Bound states of a waveguide link with two leads

A B C D
↓ · ↓ ·

The lettered columns are 3, 1, 2 and 2 wide, and the row is 1 high. Each arrow continues its row or column to infinity. With hard walls, bound the eigenvalues λₙ of −∇² below the continuum.

Bounds are rounded outwards (lower ones down, upper ones up).

The leads are 2 and 3 wide, so the continuum's edge is π²/9 = 1.096623. Cutting off the leads and separating these pieces, with Neumann conditions on all sides that aren't entirely wall, can only lower any level that lies below the edge:

piece | size | hard on | levels/π²
ABCD | 8×1 | left, right, top | too high: (1/8)² + (1/2)² = 17/64

No value is below 1/9, which already rules out such a level.

Cut each lead off. A hard wall at the cut raises the levels. A Robin wall with the coefficient κ = √(t − ε), where t is that lead's threshold, can only lower any level that lies below the energy ε. With ε at the edge, finite elements (Lehmann–Goerisch from below, Ritz from above) bracket the count:

lead kept, in widths | Robin levels ≥ | hard levels ≤ | count | time
0 | 3.405 | 10.03 | 0 | 0.6 s
1/2 | 1.481 | 2.640 | 0 | 0.3 s
3/2 | 1.177 | 1.420 | 0 | 0.3 s

So no level lies below the edge.